Ground state of 26 particles with the Riesz repulsion 1/r² in a hard-walled disc

26 identical classical particles are confined to the disc ρ ≤ 1 in 2 dimensions. Each of the 325 pairs adds v = 1/r², with r the straight-line distance. Enclose the lowest energy E₀ over all configurations.

Bounds, including the cost of any other n, are rounded outwards (lower ones down, upper ones up). Gaps come from the printed bounds.

The tangent in r² at r = 1.44 gives v ≥ 0.9645 − 0.23257r² (rounded outwards). All points lie in a ball of squared radius 1, so Σ_pairs r² ≤ 676, and E₀ ≥ 156. A regular 26-gon at ρ = 1 has the distances 0.241, 0.479, 0.709, 0.929, 1.136, 1.326, 1.497, 1.646, 1.771, 1.87, 1.942, 1.985, 2. Unrounded, they give v = 17.2, 4.37, 1.99, 1.16, 0.775, 0.569, 0.446, 0.369, 0.319, 0.286, 0.265, 0.254, 0.250, so E₀ ≤ 732.

The best of 600 numerical descents (no symmetry), with its particles grouped by ρ, and with distances and energies from the unrounded positions:
particles | ρ | azimuths φ (°) | nearest r | Σv within
1 | 0 | – | 0.538 | 0
7 | 0.539 | 11 62 114 165 217 268 319 | 0.46 to 0.47 | 48.27
18 | 1 | 0 20 40 60 80 100 120 140 160 180 200 220 240 260 280 300 320 340 | 0.346 | 242.26
Pairs between rows add 24.14 (1 with 2), 18.00 (1 with 3), 177.45 (2 with 3). The total, verified and rounded up, gives E₀ ≤ 510.12.

Let K(x, x′) = Σ_m K_m(ρ, ρ′) cos m(φ − φ′). If each K_m is a positive semidefinite form in a few functions of ρ, then Σ_ij K, with i = j included, is a sum of squares. Subtracting it and sharing the one-body terms among the pairs gives E₀ ≥ 325 min [v − 2K(x, x′) + W(x) + W(x′)] with W = −K(x, x)/25. With functions adapted to the trial configuration above, a semidefinite program picks K at sampled positions, and the minimum is then bounded rigorously on small cells that cover all positions. Its dual, the relaxed optimum, is a pair distribution that no configuration need have. The table gives its (uncertified) particle count and mean ρ in zones cut midway between the rows above. Gaps are relative to 26a|v′(a)| = 434, with a = 0.346 the median nearest distance.
functions for m = 0, 1, … | relaxed optimum | lower bound | gap | seconds
4 2 2 1 1 | 1 at 0.03, 0.16 at 0.49, 24.84 at 1 | 341 | 39% | 4.0
5 3 2 2 2 1 1 1 | 0.26 at 0.18, 4.36 at 0.42, 21.38 at 1 | 443.7 | 15% | 4.7
6 5 4 4 3 3 2 2 1 1 1 1 | 1 at ≈0, 6.41 at 0.53, 18.59 at 1 | 497.3 | 3.0% | 5.3
8 7 6 6 5 5 4 4 3 3 3 2 2 1 1 1 1 1 | 1 at ≈0, 7.18 at 0.54, 17.82 at 1 | 509.60 | 0.12% | 12
11 9 8 8 7 7 7 6 6 5 5 5 4 4 3 3 3 2 2 2 1 1 1 1 1 | 1 at ≈0, 7.19 at 0.54, 17.81 at 1 | 509.70 | 0.097% | 20

A harmonic costs nothing on a thin ring where its own sum vanishes. On the trial's largest row, the unrounded angles give Σ_ij cos m(φ − φ′) = 0, 0, 7×10⁻⁸, 1×10⁻⁵, 0, 0, 0.01, 2×10⁻⁹, 0, 2×10⁻⁹, 0.01, 0, 0, 0.0001 for m = 1 to 14. Most of the best kernel's gap of 0.42 is lost in passing from sampled positions to whole cells.

The number n of particles with ρ < 0.28125 is 1 in the trial and 1 in the best kernel's relaxed optimum. Once n is fixed, pairs with two, one or no particles there can have separate minima. For n = 1 a new kernel gives 25 × 1.565824 + 300 × 1.568583 ≥ 509.72. One more kernel is made for n = 0 and one for n = 2 to 26 together (59 s in all), and each n takes the best bound from any kernel, the earlier ones included:
n | E, at least
0 | 513.80
1 | 509.72
2 | 512.24
3 | 515.04
4 to 26 | 517.74
Every ground state thus has n = 1, and any other n costs at least 2.1 more. In all, 509.72 ≤ E₀ ≤ 510.12, a gap of 0.092% against the tangent's 82%.